Levels of a potential that changes its power, bounded by its classical partition function

In the continuum in three dimensions, H = −∇² + V(r) (ħ = 1, mass ½), with V(r) = 4r²/(1 + r). Bound the lowest level E for ℓ = 0, 1, 2, 3, 4, 7 and 9, from integrals of the Boltzmann factor e^(−tV). Errors, in brackets, are relative to the kinetic energy.

Bounds are rounded outwards (lower ones down, upper ones up). Errors come from the printed numbers, unless stated otherwise.

Dividing out r^ℓ makes each of these levels a ground state in D = 3 + 2ℓ dimensions. There the classical partition function is Z = cJ/t^(D/2), with J = ∫r^(D−1) e^(−tV) dr and c = 2^(1−D)/Γ(D/2). Golden–Thompson gives e^(−tE) ≤ Z for every t (Symanzik's bound). One can instead bound the kinetic energy by the density's entropy (log-Sobolev), and then use Gibbs' variational principle. That raises the bound to E ≥ (D ln(e/2) − ln Z)/t, which is exact for an oscillator. For comparison, Hardy's inequality gives E ≥ min[V + 0.25(D − 2)²/r²]. From above, ψ = e^(−tV/2) has the energy ⟨V⟩ + 0.25t²⟨V′²⟩, where V′ = 4r(2 + r)/(1 + r)². Integrals are enclosed in interval arithmetic, and errors are measured from the middle of a validated node count's interval.

For ℓ = 0, D = 3, c = 1/(2√π) and 3.9680 < E < 3.9681, with a kinetic energy near 1.66.
- Hardy's inequality gives the minimum of V + 0.25/r², at r ≈ 0.59, so E ≥ 1.59 (143%).
- Symanzik, at t = 1.2: J ≈ 0.1211 and ln Z ≈ −3.650, so E ≥ 3.04 (56%).
- Log-Sobolev, at t = 0.91: J ≈ 0.21395, so tE is at least about 0.9206 + 2.6661, and E ≥ 3.941 (1.6%). Numerically, Gibbs' step causes 79% of the unrounded error.
- The trial state, at t = 0.9: ⟨V⟩ ≈ 2.3302 and ⟨V′²⟩ ≈ 8.55010, so E ≤ 4.062 (5.7%).

The log-Sobolev bound in the other sectors:
ℓ | c | t | J | ln Z | lower
1 | 1/(12√π) | 1 | 0.21368 | −4.6005 | 6.134 (1.4%)
2 | 1/(120√π) | 1.08 | 0.36530 | −6.6363 | 8.133 (1.2%)
3 | 1/(1680√π) | 1.14 | 0.95968 | −8.6297 | 9.992 (1.0%)
4 | 1/(30240√π) | 1.2 | 3.2382 | −10.7170 | 11.743 (0.93%)
7 | 1/(518918400√π) | 1.35 | 439.90 | −17.1040 | 16.533 (0.70%)
9 | 1/(670442572800√π) | 1.44 | 23689 | −21.5596 | 19.446 (0.60%)

The other two lower bounds, the trial state's upper bound, and the true level with its uncertified kinetic energy:
ℓ | Hardy | Symanzik | trial state | E between | ⟨T⟩
1 | 4.16 (80%) | 4.76 (56%) | 6.29 (4.8%) | 6.1691 and 6.1692 | 2.52
2 | 6.37 (55%) | 6.34 (56%) | 8.31 (4.2%) | 8.1721 and 8.1722 | 3.27
3 | 8.37 (42%) | 7.82 (56%) | 10.19 (4.0%) | 10.0333 and 10.0334 | 3.96
4 | 10.23 (34%) | 9.22 (56%) | 11.94 (3.3%) | 11.7859 and 11.7860 | 4.60
7 | 15.22 (22%) | 13.06 (56%) | 16.73 (2.4%) | 16.5770 and 16.5771 | 6.31
9 | 18.23 (17%) | 15.40 (56%) | 19.65 (2.2%) | 19.4900 and 19.4901 | 7.33

Hardy beats Symanzik for ℓ = 2, 3, 4, 7 and 9, but never beats log-Sobolev here.